OH⁸⁺ at a bond length of 0.5: a moment bootstrap for the energy, and which identities to add

An electron moves around two fixed nuclei on the z axis: A, of charge 8, at z = −0.25, and B, of charge 1, at z = 0.25. Its distances are a from A and b from B. E is the ground-state energy. In atomic units, without the constant Coulomb energy between A and B,
  H = −∇²/2 + V, with V = −8/a − 1/b.
A large variational calculation gives E ≈ −34.0069 (computed), and the continuum starts at 0. The task is to prove a lower bound without a basis set.

The configurations are |a − b| ≤ 0.5 ≤ a + b. Let c = (a² + b² − 0.25)/(2ab), the cosine of the angle between the directions to A and B. The lowest state is unique and has no nodes, so it is a function of a and b. With Δ = ∇²,
  |∇a|² = 1, |∇b|² = 1, ∇a·∇b = c, Δa = 2/a, Δb = 2/b.

Let ψ be the lowest state, ⟨X⟩ the mean of X with weight |ψ|², and g = ∇ ln ψ. For any function f, ⟨f(H − E)⟩ = 0, which after integrating by parts reads
  ⟨f|g|²/2 + f(V − E) − Δf/4⟩ = 0.
For any vector field Y, integrating by parts gives
  ⟨Y·g + div Y/2⟩ = 0,
where div(h∇v) = ∇h·∇v + hΔv. Here Y and ∇f must stay bounded near the charges, have no jumps, and grow at most like a power, so that no boundary term is left. The bootstrap keeps a few of these identities, forgets that they come from a wave function, and allows any probability distribution of the configuration and of g that satisfies them. The bound is the lowest energy of any allowed distribution. An identity that this distribution already satisfies can't improve it alone. One that it violates may not either, if other distributions tie with it. To prove a bound, add the identities with multipliers, so that f and Y become sums. Completing the square in g gives
  ⟨f(V − E) − Δf/4 + div Y/2 − |Y|²/(2f)⟩ ≤ 0, provided that f ≥ 0.
So if the function in these brackets is nowhere negative with E₀ in place of E, then (E − E₀)⟨f⟩ ≥ 0, and E ≥ E₀. “Proved” means that this was verified rigorously for all configurations by Bernstein subdivision. Proved bounds are rounded down, and the gaps and their percentages come from the bounds and E as printed. Limits are for ε → 0⁺, and a vanishing probability can still add to a mean that is large there. The distributions are rounded, so they meet even the kept identities only to within about 3% of their terms.

Each round scans a list of 18 simple identities for single additions, taking each f with its matching Y. It also looks for groups, by adding all the identities up to some degree and, if they gain, dropping the least useful in turn. It sets aside additions that gain too little, are numerically doubtful, or would bring more than 6 new identities or 17 in all. Of the rest it keeps the one with the largest estimate of ln(old gap/new gap)/(n + 1), even if another has a better bound. Here n is the number of identities added, and the gap is to the computed E. Any other additions shown are picked afterwards, and only if their bounds are worse and don't nearly tie. The tests on the distributions also come afterwards, and play no part in the choice.

Start with (1), (2) and (3):
  (1) f = 1: ⟨|g|²⟩/2 − 8⟨1/a⟩ − ⟨1/b⟩ − E = 0.
  (2) Y = ∇a: ⟨∇a·g⟩ + ⟨1/a⟩ = 0.
  (3) Y = ∇b: ⟨∇b·g⟩ + ⟨1/b⟩ = 0.
With f = 1 and Y = 8∇a + ∇b, E ≥ −40.5 is proved, which leaves a gap of 6.5 to the computed E.
The allowed distribution with the lowest energy is about this one (computed), which no wave function has:
  probability 1 at a = 0.2, b = 0.7 (on the axis, on the side of A), with g = −8∇a − ∇b
  probability 7.6ε at a = 0.5 + ε, b = ε (at B), with g = −8∇a − ∇b
  probability 4ε at a = ε, b = 0.5 + ε (at A), with g = −8∇a − ∇b

Round 1. Some of the candidate identities, tested on this distribution with E = −40.5:
  (4) f = ab: ⟨ab|g|²⟩/2 − ⟨a/b⟩/2 − ⟨b/a⟩/2 − ⟨a⟩ − 8⟨b⟩ − ⟨c⟩/2 − E⟨ab⟩ = 0.
    Here the left side is 5.67 − 2.04 − 2.75 − 0.20 − 5.60 − 0.50 + 5.67 ≈ 0.25.
  (5) Y = ab∇a: ⟨ab∇a·g⟩ + 3⟨b⟩/2 + ⟨ac⟩/2 = 0.
    Here the left side is −1.26 + 1.05 + 0.10 ≈ −0.11.
  (6) Y = ab∇b: ⟨ab∇b·g⟩ + 3⟨a⟩/2 + ⟨bc⟩/2 = 0.
    Here the left side is −1.26 + 0.30 + 0.35 ≈ −0.61.
  (7) f = a²: ⟨a²|g|²⟩/2 − 3/2 − ⟨a²/b⟩ − 8⟨a⟩ − E⟨a²⟩ = 0.
    Here the left side is 1.62 − 1.50 − 1.96 − 1.60 + 1.62 ≈ −1.82.
  (8) Y = a²∇b: ⟨a²∇b·g⟩ + ⟨a²/b⟩ + ⟨ac⟩ = 0.
    Here the left side is −0.36 + 1.96 + 0.20 ≈ 1.80.
  (9) Y = a²∇a: ⟨a²∇a·g⟩ + 2⟨a⟩ = 0.
    Here the left side is −0.360 + 0.400 ≈ 0.040.
  (10) f = b: ⟨b|g|²⟩/2 − ⟨1/b⟩/2 − 1 − 8⟨b/a⟩ − E⟨b⟩ = 0.
    Here the left side is 28.4 − 4.5 − 1.0 − 44.0 + 28.4 ≈ 7.3.
  (11) Y = b∇a: ⟨b∇a·g⟩ + ⟨b/a⟩ + ⟨c⟩/2 = 0.
    Here the left side is −6.30 + 5.50 + 0.50 ≈ −0.30.
  (12) Y = b∇b: ⟨b∇b·g⟩ + 3/2 = 0.
    Here the left side is −6.30 + 1.50 ≈ −4.80.
  (13) f = a: ⟨a|g|²⟩/2 − ⟨1/a⟩/2 − 8 − ⟨a/b⟩ − E⟨a⟩ = 0.
    Here the left side is 8.10 − 4.50 − 8.00 − 4.09 + 8.10 ≈ −0.39.
  (14) Y = a∇a: ⟨a∇a·g⟩ + 3/2 = 0.
    Here the left side is −1.80 + 1.50 ≈ −0.30.
  (15) Y = a∇b: ⟨a∇b·g⟩ + ⟨a/b⟩ + ⟨c⟩/2 = 0.
    Here the left side is −1.80 + 4.09 + 0.50 ≈ 2.79.
Adding identities to those kept so far would give (computed):
  (4), (5) and (6): no gain (meaning under about 1% of what is left to gain)
  (7), (8) and (9): E ≥ −34.4
  (10), (11) and (12): E ≥ −34.9
  (13), (14) and (15): E ≥ −35.2
Keep (7), (8) and (9). Leaving one of them out would give, for example (computed):
  (7) and (8) alone: E ≥ −34.6
  (7) and (9) alone: no gain
With f = 1 + 0.03a² and Y = (8.004 − 3.7a²)∇a + (0.06 + 3.8a²)∇b, E ≥ −34.4 is proved, which leaves a gap of 0.39.

Round 2. Some of the candidate identities:
  (16) f = b²: ⟨b²|g|²⟩/2 − 3/2 − 8⟨b²/a⟩ − ⟨b⟩ − E⟨b²⟩ = 0.
  (17) Y = b²∇a: ⟨b²∇a·g⟩ + ⟨b²/a⟩ + ⟨bc⟩ = 0.
  (18) Y = b²∇b: ⟨b²∇b·g⟩ + 2⟨b⟩ = 0.
Adding identities to those kept so far would give (computed):
  (12): E ≥ −34.35
  (16), (17) and (18): E ≥ −34.20
  (11): no gain
  (10), (11) and (15): E ≥ −34.19
  (14): E ≥ −34.37
Keep (10), (11) and (15). Leaving one of them out would give, for example (computed):
  (10) and (11) alone: E ≥ −34.26
  (10) and (15) alone: E ≥ −34.25
With f = 1 + 1.015b + 0.016a² and Y = (8.062 + 8b − 2.7a²)∇a + (0.559 + 0.56a + 2.7a²)∇b, E ≥ −34.197 is proved, which leaves a gap of 0.19.

Round 3. Adding identities to those kept so far would give (computed):
  (4), (5), (12), (13) and (14): E ≥ −34.058
  (4), (5) and (6): E ≥ −34.147
  (18): E ≥ −34.184
Keep (4), (5), (12), (13) and (14). Leaving one of them out would give, for example (computed):
  (5), (12), (13) and (14) alone: E ≥ −34.135
  (4), (12), (13) and (14) alone: E ≥ −34.137
With f = 1 − 0.46a − 0.137b − 0.973a² + 1.4ab and Y = (8.0237 − 5a − 0.9b − 9.2a² + 12ab)∇a + (−0.0595 + 1.6a − 0.06b + 0.34a²)∇b, E ≥ −34.06 is proved, which leaves a gap of 0.053.
The allowed distribution with the lowest energy is about this one (computed), which no wave function has:
  probability 0.662 at a = 0.155, b = 0.493 (on the side of A), with g = −7.94∇a − 0.18∇b
  probability 0.14 at a = 0.35, b = 0.85 (on the axis, on the side of A), with g = −7.8∇a − 0.48∇b
  probability 0.079 at a = 0.03, b = 0.53 (on the axis, on the side of A), with g = −8.11∇a + 0.046∇b
  probability 0.072 at a = 0.125, b = 0.375 (between A and B, on the side of A), with g = −7.94∇a − 0.13∇b
  probability 0.047 at a = 0.556, b = 0.151 (on the side of B), with g = −6.05∇a − 1.7∇b

Round 4. Some of the candidate identities, tested on this distribution with E = −34.06:
  (16) as above.
    Here the left side is 9.6 − 1.5 − 17.2 − 0.5 + 10.1 ≈ 0.5.
  (17) as above.
    Here the left side is −2.38 + 2.15 + 0.17 ≈ −0.06.
  (18) as above.
    Here the left side is −1.11 + 1.04 ≈ −0.07.
Adding identities to those kept so far would give (computed):
  (18): E ≥ −34.054
  (17): E ≥ −34.051
  (16), (17) and (18): E ≥ −34.037
Keep (16), (17) and (18). Leaving one of them out would give, for example (computed):
  (16) and (17) alone: E ≥ −34.042
  (16) and (18) alone: E ≥ −34.047
With f = 1 − 0.62a + 0.6527b − 0.6329a² + 1.64ab − 0.9b² and Y = (7.6117 − 6a + 6.6b − 6.04a² + 14ab − 8b²)∇a + (0.4846 + 1.6a − 1.31b + 0.18a² + 0.24b²)∇b, E ≥ −34.039 is proved, which leaves a gap of 0.032.

With 17 identities, the gap is 0.49% of the first one, and 0.094% of the binding energy.